Bounds on the strength of the ⁴A₂ → ⁴B₂ line of quartet BGe

BGe has a bond of 1.99 Å, with z pointing from B to Ge. Ĥ is the Coulomb Hamiltonian of 7 electrons (30 more are frozen) in 8 orbitals: 8σ² 9σ² 10σ¹ 4π² of Hartree–Fock (ROHF) in cc-pVTZ, and the 3 virtual combinations closest to the STO-3G space. Its rounded integrals define a finite-basis problem, not the continuum one. Energies are in mEh, with totals counted from E(ROHF) = −2099.964 Eh. The spin-averaged Fock levels are 8σ −673 (62% on Ge), 9σ −413 (72% on Ge), 10σ −154 (87% on B), 4π −140 (54% on Ge), 5π 197 (54% on B) and 11σ 478 (54% on Ge). Percentages are uncertified weights of orbitals on atoms and, below, of vectors in excitations i → a of the ROHF determinant (only the largest are listed). The active orbitals are then relaxed to minimize the mean energy of the two states below (CASSCF), and keep their names.

ψ₀ is the lowest of 352 ⁴A₂ states and ψ₁ the lowest of 336 ⁴B₂ states (in C₂v), ω above it. In the full point group, either may be one component of a degenerate level. Bound T = |⟨ψ₁|Σx|ψ₀⟩|, with the sum over electrons, in bohr, and this component's oscillator strength f = ⅔ωT² (ω in Eh), given sharp floors under the next level of each symmetry. The trial pairs φ₀, φ₁ start from the determinant with ROHF's occupations and its best combination of single excitations (rank 0/1), and are improved by the Ritz method in their Krylov spaces. Bounds are rounded outwards. Widths are taken from the printed bounds; other table entries, intermediate steps and diagnostics use unrounded values.

As an exception, the bounds on f come from the printed ones on T and ω. The sines s₀ and s₁ and the margin e are rounded up, and the percentage after “at least” down.

ψ₁ is 60% 9σ → 4π, 18% 10σ → 5π and 9.0% 9σ → 5π. The second levels, rounded down and proved by untimed Cholesky factorizations, are β = 51 for ⁴A₂ (46% 9σ → 10σ) and 67 for ⁴B₂ (49% 10σ → 5π). Filling the highest eigenvalues of x in these orbitals, 1.4, 1.12, 0, 0 and 0, with 7 electrons gives ‖Σx‖ ≤ 5.1.

A trial state with mean energy E and spread σ is within an angle tan θ ≤ σ/(β − E) of its target; call the resulting sines s₀ and s₁. Let t = |⟨φ₁|Σx|φ₀⟩|, and let Δ_j = √(‖Σx φ_j‖² − t²) be the size of whatever else the operator makes of φ_j. Splitting each ψ along and across its φ, Cauchy–Schwarz puts T within e = s₁Δ₀ + s₀Δ₁ + s₀s₁‖Σx‖ of t cos θ₀ cos θ₁.

At Krylov 24, tan θ₀ ≤ 0.005404/(51 + 61.1670) and tan θ₁ ≤ 0.07392/(67 − 21.1164), so s₀ = 4.82×10⁻⁵ and s₁ = 0.00162. There t = 0.08885, Δ₀ = 1.83 (56% 9σ → 5π and 30% 8σ → 4π) and Δ₁ = 1.32 (38% 9σ² → 4π 5π and 13% 9σ 10σ → 5π²). So e = 0.00162×1.83 + 4.82×10⁻⁵×1.32 + 4.82×10⁻⁵×0.00162×5.1 ≈ 0.0031, and T lies between 1.0000×0.08885 − e and 0.08885 + e, in [0.0858, 0.0919]. Temple's corrections σ²/(β − E) are 2.60×10⁻⁷ and 0.000119, which put ω in [82.283, 82.284] about E₁ − E₀ = 82.2833.
trial pair | dimensions | ms | t | Δ₀ | Δ₁ | s₀ | s₁ | T | ω | f
rank 0/1 | 1/12 | 0.5 | 0.1454 | 2.07 | 1.54 | no bound, as E > β | – | – | – | –
Krylov 2 | 2/2 | 1 | 0.1554 | 1.89 | 1.44 | 0.701 | 0.960 | [0, 6.5] | [−254, 182] | ≤ 5.2
Krylov 4 | 4/4 | 2 | 0.1247 | 1.82 | 1.38 | 0.256 | 0.688 | [0, 2.7] | [45, 91] | [0, 0.45]
Krylov 6 | 6/6 | 3 | 0.09125 | 1.83 | 1.36 | 0.166 | 0.344 | [0, 1.3] | [76.5, 85.8] | [0, 0.097]
Krylov 8 | 8/8 | 3 | 0.07512 | 1.83 | 1.35 | 0.0826 | 0.231 | [0, 0.71] | [80.0, 83.4] | [0, 0.029]
Krylov 12 | 12/12 | 5 | 0.08125 | 1.83 | 1.33 | 0.0123 | 0.103 | [0, 0.30] | [81.86, 82.38] | [0, 0.0050]
Krylov 16 | 16/16 | 6 | 0.08919 | 1.83 | 1.32 | 0.00184 | 0.0472 | [0, 0.18] | [82.18, 82.30] | [0, 0.0018]
Krylov 24 | 24/24 | 9 | 0.08885 | 1.83 | 1.32 | 4.82×10⁻⁵ | 0.00162 | [0.0858, 0.0919] | [82.283, 82.284] | [0.000403, 0.000464]

At Krylov 24, 98% of e comes from the upper state's angle alone; the upper state is 46 below its β, and the lower one 112. T's interval, of first order in the errors, is 6.9% of its middle wide, while ω's, of second order, is 0.0012%. This space has no diffuse or outer correlating orbitals, so the real line can lie far from the model's. The starting pair gives f = 0.00118, at least 154% too high.